Lower bounds from smaller clusters, for charges (+2, +1, −1, −2, −1) of masses (5, 1.5, 1.5, 1.5, 1)

Five point charges move in continuous three-dimensional space, with H = Σ pᵢ²/2mᵢ + Σᵢ<ⱼ qᵢqⱼ/rᵢⱼ and ħ = 1. Particles 1 to 5 have charges +2, +1, −1, −2, −1 and masses 5, 1.5, 1.5, 1.5, 1. E is the bottom of the spectrum, at zero total momentum. Labels such as 13 name groups of particles. Bound E by splitting H.

Bounds are rounded outwards (lower ones down, upper ones up). Gaps, and percentages of them, come from the printed numbers.

If H is split into pieces, E is at least the sum of their ground energies. An attraction −g/r with kinetic energy νk²/2, where the momentum k is conjugate to the separation, has the ground energy −g²/(2ν). An isolated pair has ν = 1/mᵢ + 1/mⱼ:
attracting pairs | g | ν | energy alone
13 | 2 | 13/15 | −30/13
14 | 4 | 13/15 | −9.231
15 | 2 | 1.2 | −5/3
23 | 1 | 4/3 | −0.375
24 | 2 | 4/3 | −1.5
25 | 1 | 5/3 | −0.3

Drop the repulsions (12, 34, 35, 45) and divide each particle's kinetic energy equally among its attractions. Rounded down, the pairs get ν₁₃ = ν₁₄ = 0.4; ν₁₅ = 17/30; ν₂₃ = ν₂₄ = 5/9; ν₂₅ = 13/18, so E ≥ −½[4/0.4 + 16/0.4 + 4/(17/30) + 1/(5/9) + 4/(5/9) + 1/(13/18)] ≥ −33.722. Better, particle 1 gives all to 14; 2 gives 0.2 to 23 and 0.8 to 24; 3 gives 0.8 to 13 and 0.2 to 23; 4 gives all to 14; 5 gives 0.67 to 15 and 0.33 to 25. Then ν₁₃ = ν₂₄ = 8/15; ν₁₄ = 13/15; ν₁₅ = 0.67; ν₂₃ = 4/15; ν₂₅ = 0.33, and E ≥ −½[2 × 4/(8/15) + 16/(13/15) + 4/0.67 + 1/(4/15) + 1/0.33] ≥ −23.106.

At zero total momentum p₁ can be eliminated, and any combination Σcₙpₙ with cⱼ − cᵢ = 1 (and c₁ = 0) is conjugate to the separation of i and j. A semidefinite program picks
k₁₃ = 0.22p₂ + p₃ + 0.07p₄ + 0.14p₅, ν₁₃ = 0.706
k₁₄ = 0.35p₂ + 0.21p₃ + p₄ + 0.22p₅, ν₁₄ = 0.829
k₁₅ = 0.15p₂ + 0.08p₃ + 0.04p₄ + p₅, ν₁₅ = 0.913
k₂₃ = −0.53p₂ + 0.47p₃ − 0.03p₄ − 0.06p₅, ν₂₃ = 0.453
k₂₄ = −0.81p₂ − 0.13p₃ + 0.19p₄ − 0.14p₅, ν₂₄ = 0.771
k₂₅ = −0.37p₂ − 0.04p₃ − 0.02p₄ + 0.63p₅, ν₂₅ = 0.532
To three decimals, Σνk² is 0.862p₂² + 0.862p₃² + 0.862p₄² + 1.195p₅² + 0.407p₂·p₃ + 0.398p₂·p₄ + 0.401p₂·p₅ + 0.403p₃·p₄ + 0.396p₃·p₅ + 0.399p₄·p₅, and twice the kinetic energy is 0.867p₂² + 0.867p₃² + 0.867p₄² + 1.2p₅² + 0.4p₂·p₃ + 0.4p₂·p₄ + 0.4p₂·p₅ + 0.4p₃·p₄ + 0.4p₃·p₅ + 0.4p₄·p₅. Unrounded, the latter minus the former is positive semidefinite. So E ≥ −½[4/0.706 + 16/0.829 + 4/0.913 + 1/0.453 + 4/0.771 + 1/0.532] ≥ −19.312.

A triple can also keep part of a repulsion. Each takes a positive part of the kinetic form, which fixes its three ν (rounded here, with their shares of the isolated values; the rest of each is spent in triples that lack that pair). Its energy is at least inf (hφ)/φ for its Hamiltonian h and any φ > 0 (Barta). Here log φ is a polynomial of 255 terms in compactified distances, and Bernstein expansions verify the infimum. With optimized shares:
134: potential −2/r₁₃ − 1.52/r₁₄ + 1.98/r₃₄, with ν₁₃ = 0.5775 (67%), ν₁₄ = 0.3281 (38%), ν₃₄ = 0.4390 (33%). Its pair 14 alone would have −3.521, and the triple is above −3.5557.
145: potential −1.24/r₁₄ − 2/r₁₅ + 1.96/r₄₅, with ν₁₄ = 0.2687 (31%), ν₁₅ = 0.6989 (58%), ν₄₅ = 0.4031 (24%). Its pair 14 alone would have −2.861, and the triple is above −2.8830.
234: potential −0.02/r₂₃ − 0.02/r₂₄ + 0.02/r₃₄, with ν₂₃ = 0.02264 (1.7%), ν₂₄ = 0.02316 (1.7%), ν₃₄ = 0.00220 (0.17%). Its pair 23 alone would have −0.00883, and the triple is above −0.00986.
235: potential −0.98/r₂₃ − 0.95/r₂₅ + 1/r₃₅, with ν₂₃ = 1.128 (85%), ν₂₅ = 1.143 (69%), ν₃₅ = 0.653 (39%). Its pair 23 alone would have −0.4257, and the triple is above −0.4316.
245: potential −0.02/r₂₄ − 0.05/r₂₅ + 0.04/r₄₅, with ν₂₄ = 0.01762 (1.3%), ν₂₅ = 0.09287 (5.6%), ν₄₅ = 0.02959 (1.8%). Its pair 25 alone would have −0.0135, and the triple is above −0.0141.
124: potential −1.24/r₁₄ − 1.96/r₂₄ + 2/r₁₂, with ν₁₄ = 0.2699 (31%), ν₂₄ = 0.6742 (51%), ν₁₂ = 0.1224 (14%). Its pair 14 alone would have −2.848, and the triple is above −2.8739.
No attraction goes to 135, 123 or 125. So E ≥ −3.5557 − 2.8830 − 0.00986 − 0.4316 − 0.0141 − 2.8739 ≥ −9.769.

From above, the separately calculated fragments 235 + 14 give E ≤ −9.605, which 300 correlated Gaussians don't improve. Relative to that energy:
pieces | E ≥ | gap | seconds
pairs, equal shares | −33.722 | 251% | –
pairs, tuned shares | −23.106 | 141% | –
pairs, mixed momenta | −19.312 | 101% | 0.06
triples | −9.769 | 1.7% | 130
Thus −9.769 ≤ E ≤ −9.605, from the row for triples. Triples close 98% of the gap that pairs leave.

The rest is uncertified. The triples' own trial energies add up to −9.683, so up to about 52% of their gap comes from bounding them, and the rest from the splitting. With the repulsions dropped, the best triples would give about −18.8. The last column is the loss, relative to |E|, of the best splitting without that triple and its copies.
triple | loss without it
134 | 25%
145 | 19%
234 | under 0.5%
235 | 4.7%
245 | under 0.5%
124 | 23%